Exactly solvable pieces for the spin-1 Heisenberg model on the plaquette square lattice, J = (1, 1/2)

Spins 1 sit on the infinite plaquette square lattice. Its 2D cell has four sites (A1 to A4), and A2(0,−1) is A2 shifted by (0,−1) cells. Each cell's eight bonds form two symmetry classes:
class 1, J₁ = 1: A1–A2, A1–A4, A2–A3, A3–A4 (making squares)
class 2, J₂ = 1/2: A1–A2(0,−1), A1–A4(−1,0), A2–A3(−1,0), A3–A4(0,1) (making squares)
H = Σ J Sᵢ·Sⱼ counts each bond once, with ħ = 1. Bound the ground-state energy per site, e.

Decimal bounds are rounded outwards (lower ones down, upper ones up). Gaps and percentages come from the printed numbers.

Let cₖ be the mean of ⟨S·S⟩ over class k. The classes have 1 and 1 bonds per site, so e = c₁ + (1/2)c₂. An operator inequality on a small piece, averaged over its symmetry copies, constrains c₁ and c₂ in any state. Minimizing e under such constraints gives a lower bound. A piece's sites are numbered as listed, and a sum of spins shares its letter with its quantum number.

Single bonds allow −2 ≤ c₁, c₂ ≤ 1, so e ≥ −3, with the optimum c = (−2, −2).

Stars.
(a) On the three-arm star {A1, A2, A4, A2(0,−1)}, K = S₂+S₃+S₄ and T = S₁+K give S₁·K = (1/2)T(T+1) − (1/2)K(K+1) − 1, with minimum −4 at (K, T) = (3, 2) (next −3 at (2, 1), then −2 at (1, 0)). Its bonds 1–2, 1–3 (class 1) and 1–4 (class 2) give 2c₁ + c₂ ≥ −4, which the last optimum's −6 violates.
By (a), e = (1/2)(2c₁ + c₂) ≥ −2, now at c = (−3/2, −1).

Complete multipartite pieces.
(b) On the square {A1, A3, A2, A4} (opposite corners first), K = S₁+S₂, L = S₃+S₄ and T = K+L give K·L = (1/2)T(T+1) − (1/2)L(L+1) − (1/2)K(K+1), with minimum −6 at (K, L, T) = (2, 2, 0) (next −5 at (2, 2, 1)). Its four bonds of class 1 give 4c₁ ≥ −6, which the last optimum's −6 just meets.
They gain nothing, as c = (−3/2, −1) still satisfies all 3 inequalities kept for these pieces. The others are 2c₁ + 2c₂ ≥ −6, from equal weights on the square {A1, A3(−1,0), A2, A4(−1,0)} (opposite corners first); and 4c₂ ≥ −6, from equal weights on the square {A1, A3(−1,−1), A2(0,−1), A4(−1,0)} (opposite corners first).

Trial states give upper bounds.
Put A2 and A4 down and A1 and A3 up in every cell. Then 4 of 4 and 4 of 4 bonds are antiparallel, so c = (−1, −1) and e ≤ −3/2 = −1.5.
On each antiparallel bond, with i up and j down, now apply exp(−2iθ SˣᵢSʸⱼ), and write s = sin θ, u = cos θ. These gates commute, and a partner of spin S shortens a site's mean spin by u^(2S). Summing 2S over a site's partners gives m = 8. With g = uᵐ⁻¹, a gated bond's ⟨S·S⟩ is multiplied by gᵢgⱼ + s(gᵢ + gⱼ):
  c₁ = −u¹⁴ − 2su⁷
  c₂ = −u¹⁴ − 2su⁷
At s = 0.13, c ≈ (−1.1325, −1.1325) and e ≤ −1.6987.
Or isolate the square {A1, A3, A2, A4}, repeated in every cell. Rotation-averaged ground states make all other bonds vanish. On {A1, A3, A2, A4}, the levels are those of (b). So e ≤ (−6)/4 = −3/2 = −1.5.

Each row keeps the pieces above it, except in the last column. Gaps run from the exact fractions above to the −1.6987 of the gated state, relative to its magnitude.
pieces added | inequalities kept for these pieces (the strongest for each left side) | e ≥ | gap | e ≥ from these and single bonds
single bonds | 4 | −3.0000 | 77% | −3.0000
stars | 5 | −2.0000 | 18% | −2.0000
complete multipartite pieces | 3 | −2.0000 | 18% | −2.2500
The last column also rests on:
  for complete multipartite pieces, e = (1/8)(4c₁) + (1/4)(2c₁ + 2c₂) ≥ −3/4 − 3/2 = −9/4
Of the inequalities kept in all rows together, four aren't printed above, as no bound in the table needs them.

So −2.0000 ≤ e ≤ −1.6987. With e ≤ −1.6987, single bonds and the lettered inequalities force −1.500 ≤ c₁ ≤ −0.698; c₂ ≤ −0.397.

Varying J₂ alone also uses:
  c₁ + 2c₂ ≥ −4, from equal weights on the three-arm star {A1, A2, A2(0,−1), A4(−1,0)}
  2c₁ + 2c₂ ≥ −5, from equal weights on the four-arm star {A1, A2, A4, A2(0,−1), A4(−1,0)}
The bound is then a broken line:
J₂ | optimal c | e ≥
0 to 1 | (−3/2, −1) | −3/2 − J₂
1 to 2 | (−1, −3/2) | −1 − (3/2)J₂